Ground-state bootstrap of two coupled Kerr oscillators with one- and two-photon driving

Bosonic modes a and b have, with no cut-off on the number of quanta,
  H = a†²a² − a†a + (a†² + a²) + 2b†²b² − b†b − (b† + b) + (a†²b + b†a²).
Bound its lowest eigenvalue E₀ on both sides.

Bounds, including derived ones, are rounded outwards (lower ones down, upper ones up). Widths and growth factors come from the printed numbers, and keep two significant digits.

Means are taken in a ground state, averaged over a → −a and complex conjugation, so they are real. The equations of motion are
  [a, H] = 2a†a² + 2a†b + 2a† − a
  [b, H] = 4b†b² + a² − b − 1
Stationarity, ⟨[O, H]⟩ = 0, gives
  O = b: 4⟨b†b²⟩ + ⟨a²⟩ − ⟨b⟩ − 1 = 0
  O = a²: 4⟨a†a³⟩ + 4⟨a†ab⟩ + 4⟨a†a⟩ + 2⟨b⟩ + 2 = 0
  O = b²: 8⟨b†b³⟩ + 2⟨a²b⟩ + 2⟨b²⟩ − 2⟨b⟩ = 0
  O = b†a²: 4⟨a†b†a³⟩ − 4⟨b†²a²b⟩ − ⟨a†²a²⟩ + 4⟨a†b†ab⟩ + ⟨b†a²⟩ + 4⟨a†ab⟩ + ⟨a²⟩ + 2⟨b†b⟩ + 2⟨b⟩ = 0
No operator lowers the ground energy, so ⟨O†[H, O]⟩ ≥ 0:
  O = a: −2⟨a†²a²⟩ − 2⟨b†a²⟩ − 2⟨a²⟩ + ⟨a†a⟩ ≥ 0
  O = a†: 2⟨a†²a²⟩ + 2⟨b†a²⟩ + 2⟨a²⟩ + 3⟨a†a⟩ − 1 ≥ 0
  O = b: −4⟨b†²b²⟩ − ⟨b†a²⟩ + ⟨b†b⟩ + ⟨b⟩ ≥ 0
  O = b†: 4⟨b†²b²⟩ + ⟨b†a²⟩ + 7⟨b†b⟩ − ⟨b⟩ − 1 ≥ 0
  O = a†a: −4⟨b†a²⟩ − 4⟨a²⟩ ≥ 0
  O = a†b: 2⟨a†²b†a²b⟩ − 4⟨a†b†²ab²⟩ − ⟨a†b†a³⟩ + 2⟨b†²a²b⟩ + 2⟨b†a²b⟩ + 4⟨a†b†ab⟩ − 4⟨b†²b²⟩ − ⟨b†a²⟩ + ⟨a†ab⟩ + ⟨b⟩ ≥ 0

For a short certificate, H equals −8.63 + v†Gv, where the positive pivots of G's Gaussian elimination show that it is a sum of squares:
  v = (a², b†b, a†a, a†², b, b†, 1), G = [0.7215, 0.091, −0.08, 0, 0.949, 0.035, 0.874; 0.091, 2, 0, −0.091, 0.834, −0.834, −2.77; −0.08, 0, 0.246, 0.08, −0.053, 0.053, −0.688; 0, −0.091, 0.08, 0.0325, −0.035, 0.051, −0.034; 0.949, 0.834, −0.053, −0.035, 2.058, 0, −0.88; 0.035, −0.834, 0.053, 0.051, 0, 0.482, 0.714; 0.874, −2.77, −0.688, −0.034, −0.88, 0.714, 8.083], pivots ≈ 0.72, 2.0, 0.24, 0.0010, 0.20, 0.0025, 0.033
So E₀ ≥ −8.63.

By themselves, squares O†O with O above degree 2 add nothing, since their leading terms can't cancel. They count in the rows that impose both ⟨O†O⟩ ≥ 0 and ⟨O†[H, O]⟩ ≥ 0. The table has the least and greatest ⟨H⟩ that the constraints allow, for all O up to a degree, from exactly checked semidefinite duals. The width between them is relative to 0.984, the best upper bound's gain over the best coherent state, whose energy is about −7.274.

constraints | free moments | lower | upper | width | seconds
squares only | 21 | −8.421 | none | — | 0.03
both, degree 2 | 31 | −8.421 | −2.962 | 5.5 | 0.07
both, degree 3 | 69 | −8.306 | −7.978 | 0.33 | 0.4
both, degree 4 | 127 | −8.257780 | −8.246 | 0.012 | 4
both, degree 5 | 209 | −8.257759309 | −8.2577580 | 1.3×10⁻⁶ | 61

A trial state with 30 oscillator states a mode gives E₀ ≤ −8.257759308. With constraints left out at degree 4, each bound's distance from the opposite end of the best interval, [−8.257759309, −8.257759308], grows by the factor in brackets:

restriction | lower | upper
O above degree 2 only annihilates | −8.392 (×6500) | −7.487 (×66)
O above degree 2 has at most one creation operator | −8.2608 (×150) | −8.222 (×3.0)
no O above degree 2 mixes modes | −8.2670 (×450) | −8.055 (×17)
⟨O†[H, O]⟩ ≥ 0 only to degree 3, stationarity kept | −8.25809 (×16) | −8.245 (×1.1)
⟨O†O⟩ only to degree 3 | −8.2667 (×430) | −8.233 (×2.1)

With ⟨H⟩ at most the trial state's energy, the constraints bound other means, beside uncertified values.

mean of | certified at degree 4 | an optimum with squares only
a†a | [2.67891, 2.67899] | 2.79
b†b | [1.36799, 1.36801] | 1.38
a†²a² | [6.71954, 6.71997] | 6.67
a†² + a² | [−5.09932, −5.09914] | −5.01
a†b†ab | [3.40858, 3.40870] | 3.65

The best coherent state, rounded to a = 1.6i and b = 1, gives E₀ ≤ −7.246. The ratio ⟨a†²a²⟩/⟨a†a⟩² is in [0.9362, 0.9364], so the number distribution is narrower than Poisson's. The covariance of a†a and b†b is negative, in [−0.25631, −0.25602].